Ising model on the body-centred tetragonal lattice, with J₁, J₂ and J₃

The infinite body-centred tetragonal lattice consists of the integer points (x, y, z) with all three coordinates even or all odd, with metric R² = x² + y² + 3z². Each site has a spin σ = ±1, and H = Σ J σᵢσⱼ, counting each pair once, with couplings labelled by symmetry class.

class | R² | example | pairs per site
1 | 4 | (0,0,0) to (2,0,0) | 2
2 | 5 | (0,0,0) to (1,1,1) | 4
3 | 8 | (0,0,0) to (2,2,0) | 2

Bound the ground-state energy per site, E₀, for (J₁, J₂, J₃) = (5, 4, 3), (4, −3, 2), (3, 2, 3) and (−3, 2, 2).

With spatial averages C = ⟨σᵢσⱼ⟩, the energy per site is E = 2J₁C₁ + 4J₂C₂ + 2J₃C₃. An inequality that holds in every state of a small cluster can be averaged over all the cluster's symmetry images. That makes it a linear constraint on these moments in any configuration, periodic or not. Below, a, b, c, … are the values on a cluster's sites, in order, and brackets give the classes of their pairs. Each step adds a constraint that the last optimum violates, and minimizes E again. The steps were picked from a wider search, with the final certificate known.

For (5, 4, 3), E = 10C₁ + 16C₂ + 6C₃. Term by term, E ≥ −32 at the moments (C₁, C₂, C₃) = (−1, −1, −1).
On the triangle a (0,0,0), b (2,0,0), c (1,1,1) [ab in class 1; ac, bc in 2], ⟨(a+b+c)²⟩ = 3 + 2C₁ + 4C₂ ≥ 1, as the sum is odd, so L₁ = 1 + C₁ + 2C₂ ≥ 0. It was −2 at the last optimum; now linear programming gives E ≥ −16 at (−1, 0, −1).
On the right triangle a (0,0,0), b (2,0,0), c (0,2,0) [ab, ac in 1; bc in 3], (a+b+c)² ≥ 1 gives L₂ = 1 + 2C₁ + C₃ ≥ 0. It was −2; now E ≥ −14 at (0, −1/2, −1).
On (0,0,0), (2,2,0), (1,1,1) [ac, bc in 2; ab in 3], (a+b+c)² ≥ 1 gives L₃ = 1 + 2C₂ + C₃ ≥ 0. It was −1; now E ≥ −32/3 at (−1/3, −1/3, −1/3).
On a (0,0,0), b (2,0,0), c (0,2,0), d (2,2,0), e (1,1,1) [ab, ac, bd, cd in 1; ae, be, ce, de in 2; ad, bc in 3], ⟨(a+b+c+d+e)²⟩ = 5 + 8C₁ + 8C₂ + 4C₃ ≥ 1, so L₄ = 1 + 2C₁ + 2C₂ + C₃ ≥ 0. It was −2/3; now E ≥ −8 at (0, −1/2, 0).
The certificate is E + 8 = 2L₁ + 2L₃ + 4L₄, in which no term is negative. From above, a search of periodic cells suggests σ = −1 only where 3x − y ≡ 0, 2 mod 8 (4-site cell). Per cell 4 of 8, 12 of 16 and 4 of 8 pairs are antiparallel, which matches the optimum, so E₀ = −8.
Relative to the ordering energy (a uniformly random configuration’s energy minus this one’s), 8, the gap went 300%, 100%, 75%, 33%, 0, and dropping one constraint reopens it to 25% (L₁), 50% (L₃) or 33% (L₄). For general couplings the multipliers are 2J₂ − 2J₃ on L₁, J₂ + J₃ − J₁ on L₃ and J₁ − J₂ + J₃ on L₄. Varying J₃ alone, the proof holds for 1 ≤ J₃ ≤ 4. Below 1 the structure is beaten by σ = −1 only where x − y ≡ 0 mod 4 (2-site cell), with moments (−1, 0, 1). Above 4 it is beaten by σ = −1 only where x − z ≡ 0 mod 4 (2-site cell), with moments (0, 0, −1).

For (4, −3, 2), E = 8C₁ − 12C₂ + 4C₃. With L₁ to L₄, E ≥ −16 at (−1, 1, 1).
On the sites of L₁, (a+b−c)² ≥ 1 gives L₅ = 1 + C₁ − 2C₂ ≥ 0. It was −2; now E ≥ −10 at (0, 1/2, −1).
On the sites of L₃, (a+b−c)² ≥ 1 gives L₆ = 1 − 2C₂ + C₃ ≥ 0. It was −1; now E ≥ −8 at (−1/3, 1/3, −1/3).
On the sites of L₄, ⟨(a+b+c+d−e)²⟩ = 5 + 8C₁ − 8C₂ + 4C₃ ≥ 1, so L₇ = 1 + 2C₁ − 2C₂ + C₃ ≥ 0. It was −2/3; now E ≥ −6 at (0, 1/2, 0).
The certificate is E + 6 = 2L₅ + L₆ + 3L₇. Take σ = −1 only where x − y ≡ 0, 2 mod 8 (4-site cell). Per cell 4 of 8, 4 of 16 and 4 of 8 pairs are antiparallel, which matches the optimum, so E₀ = −6.
Relative to the ordering energy, 6, the gap went 167%, 67%, 33%, 0, and dropping one constraint reopens it to 33% (L₅), 33% (L₆) or 33% (L₇). For general couplings the multipliers are −2J₂ − 2J₃ on L₅, J₃ − J₁ − J₂ on L₆ and J₁ + J₂ + J₃ on L₇. Varying J₂ alone, the proof holds for −6 ≤ J₂ ≤ −2. Below −6 the structure is beaten by σ = +1 everywhere, with moments (1, 1, 1). Above −2 it is beaten by σ = −1 only where x − y ≡ 0 mod 4 (2-site cell), with moments (−1, 0, 1).

For (3, 2, 3), E = 6C₁ + 8C₂ + 6C₃. With L₁ to L₇, E ≥ −6 at (0, 0, −1).
The certificate is E + 6 = L₃ + 3L₄ + 2(1 + C₃). Take σ = −1 only where x − z ≡ 0 mod 4 (2-site cell). Per cell 2 of 4, 4 of 8 and 4 of 4 pairs are antiparallel, which matches the optimum, so E₀ = −6.
Relative to the ordering energy, 6, dropping one constraint reopens the gap to 33% (L₃) or 11% (L₄). As C₁ = −(1/2)L₃ + (1/2)L₄, any configuration within ε of E₀ has −(1/2)ε ≤ C₁ ≤ (1/6)ε.

For (−3, 2, 2), E = −6C₁ + 8C₂ + 4C₃. With L₁ to L₇, E ≥ −10 at (1, −1, 1).
The certificate is E + 10 = 4L₃ + 6(1 − C₁). Take σ = −1 only where x ≡ 0 mod 2 (2-site cell). Per cell 0 of 4, 8 of 8 and 0 of 4 pairs are antiparallel, which matches the optimum, so E₀ = −10.
Relative to the ordering energy, 10, dropping one constraint reopens the gap to 80% (L₃). The simpler choice of σ = +1 everywhere has moments (1, 1, 1), so the certificate's nonzero term is L₃ = 4, and it lies 4·4 = 16 above the lower bound.

The searches whose results were kept took 0.01 s, with candidate clusters and inequalities already listed.